Zero-point energy of SBr₂ with the exact kinetic energy

In SBr₂, let ρ₁ and ρ₂ be the vectors from the central S to the two Br atoms, in units of 2.206 Å, and θ the angle between them. Put uᵢ = 1/|ρᵢ|, zᵢ = 1 − uᵢ and d = cos θ + 0.265. With the commonest isotopes and the centre of mass removed, in cm⁻¹,

H = −0.04389(∇₁² + ∇₂²) − (0.3292∇₁ + 0.3292∇₂)² + V₁ + V₂ + 0.04389(u₁² + u₂²)(276000d² + 80000d³) + W,
Vᵢ = 257000zᵢ² − 360000zᵢ³ + 20000000zᵢ⁶,
W = 76000z₁z₂ − 9900(z₁u₁d + z₂u₂d).

The potential was fitted to B3LYP/def2-TZVPP gradients near equilibrium, except for the sixth powers, which were added to keep each Vᵢ above most of its quadratic term. The rounded numbers define H. Bound the lowest of its levels E₀ ≤ E₁ ≤ … with zero angular momentum and no exchange symmetry imposed. All claims are about this model, not about experiment.

Bounds, including any figure marked "at least", are rounded outwards (lower ones down, upper ones up), and the coefficients of inequalities in the safe direction. Gaps and percentages come from the printed bounds.

Three steps lead to a solvable operator below H. The term with the sum of gradients is the central S atom's kinetic energy, which is nonnegative and is dropped. By Sturm's theorem Vᵢ ≥ 212000zᵢ². And completing squares, 76000z₁z₂ ≥ −38000(z₁² + z₂²) and −9900zᵢuᵢd ≥ −9970zᵢ² − 56000·0.04389uᵢ²d².

At zero angular momentum ψ depends only on the lengths ρᵢ and on c = cos θ, and on ρ₁ρ₂ψ each −∇ᵢ² acts as −∂²/∂ρᵢ² + uᵢ²L², with L² = −∂_c(1 − c²)∂_c. What is left therefore separates, since both bonds see the same angular operator L² + 220000d² + 80000d³. Its lowest levels λ are at least 451.35, 1353.91 and 2254.49, as found in Legendre polynomials with the potential among high degrees replaced by its minimum.

Each bond is then a Kratzer problem k(−∂²/∂ρ² + λu²) + Dz², with levels D(1 − g/n²) for g = D/k and n = v + ½ + √(g + λ + ¼), v = 0, 1, …. For S–Br, k = 0.04389 and D = 212000 − 38000 − 9970 = 164030, so g ≈ 3737300 and the lowest has n − √g ≈ 0.616797 and an energy of at least 104.61. Adding the two bonds' energies at the same λ, for quanta (v₁, v₂, angular), gives E₀ ≥ 209.22 from (0, 0, 0), E₁ ≥ 288.36 from (0, 0, 1), E₂ ≥ 367.26 from (0, 0, 2) and E₃ ≥ 378.63 from (0, 1, 0) (500 ms).

That bound on E₀ is 248 under the best upper bound below, or 54% of E₀. In the best trial state below (uncertified), the central atom's kinetic energy accounts for 148 of it, the lowered stretching curves for 34 and the cross terms for 36; the other 30 is gained by relaxing the state.

Temple's inequality needs a bound on E₁ above E₀ ≈ 457.3, and 288.36 is below it. Call the separable operator H₀. The levels of H₀ + t(H − H₀) rise with t, so a lower bound at one t holds at all larger t, and for H. If at some t a level's Ritz value is under the known bound on the next, Lehmann's method bounds that level and all lower ones from below. Starting from the separable state (0, 0, 5), with 520 functions (26 s):

t | known | Ritz value of the level beneath, at this t | new bounds
0.04 | E₁₄ ≥ 602.74 | 583.4 | E₁₃ ≥ 583.4, E₈ ≥ 556.3
0.14 | E₈ ≥ 556.3 | 551.7 | E₇ ≥ 551.7, E₆ ≥ 545.2
0.16 | E₆ ≥ 545.2 | 538.9 | E₅ ≥ 538.9
0.28 | E₅ ≥ 538.9 | 531.3 | E₄ ≥ 531.2, E₃ ≥ 522.4
0.34 | E₃ ≥ 522.4 | 512.2 | E₂ ≥ 512.2
0.7 | E₂ ≥ 512.2 | 506.9 | E₁ ≥ 506.9

Now take ρ₁^1300.3 exp(−1299ρ₁) ρ₂^1300.3 exp(−1299ρ₂) (1 − cos θ)^157(1 + cos θ)^92 times a polynomial in ρ₁, ρ₂ and cos θ. All integrals are rational multiples of its norm (3.4 s). The Ritz energy ε is an upper bound, and with E₁ ≥ 506.9 and the variance σ², Temple's lower bound is ε − σ²/(506.9 − ε), provided that the denominator is positive.

degree | functions | ε | σ² | Temple's bound | gap/E₀
0 | 1 | 485.7 | 13840 | below 0 | –
2 | 10 | 461.1 | 2870 | 398.4 | 14%
4 | 35 | 457.9 | 588.2 | 445.8 | 2.6%
6 | 84 | 457.4 | 105.4 | 455.2 | 0.48%
8 | 165 | 457.29 | 16.99 | 456.94 | 0.077%
10 | 286 | 457.280 | 2.552 | 457.227 | 0.012%

So 457.227 ≤ E₀ ≤ 457.280 for SBr₂. The harmonic frequencies of this H are 398.170, 393.460 and 124.920, and half their sum, 458.275, is too high by at least 0.99. The best state has ⟨zᵢ⟩ = 0.00148 and ⟨d⟩ = −0.00011, uncertified.

Gaps and ratios use the printed bounds unless stated. Intermediate decimals and uncertified values are each rounded from full precision. The final lower bound is the row of degree 10.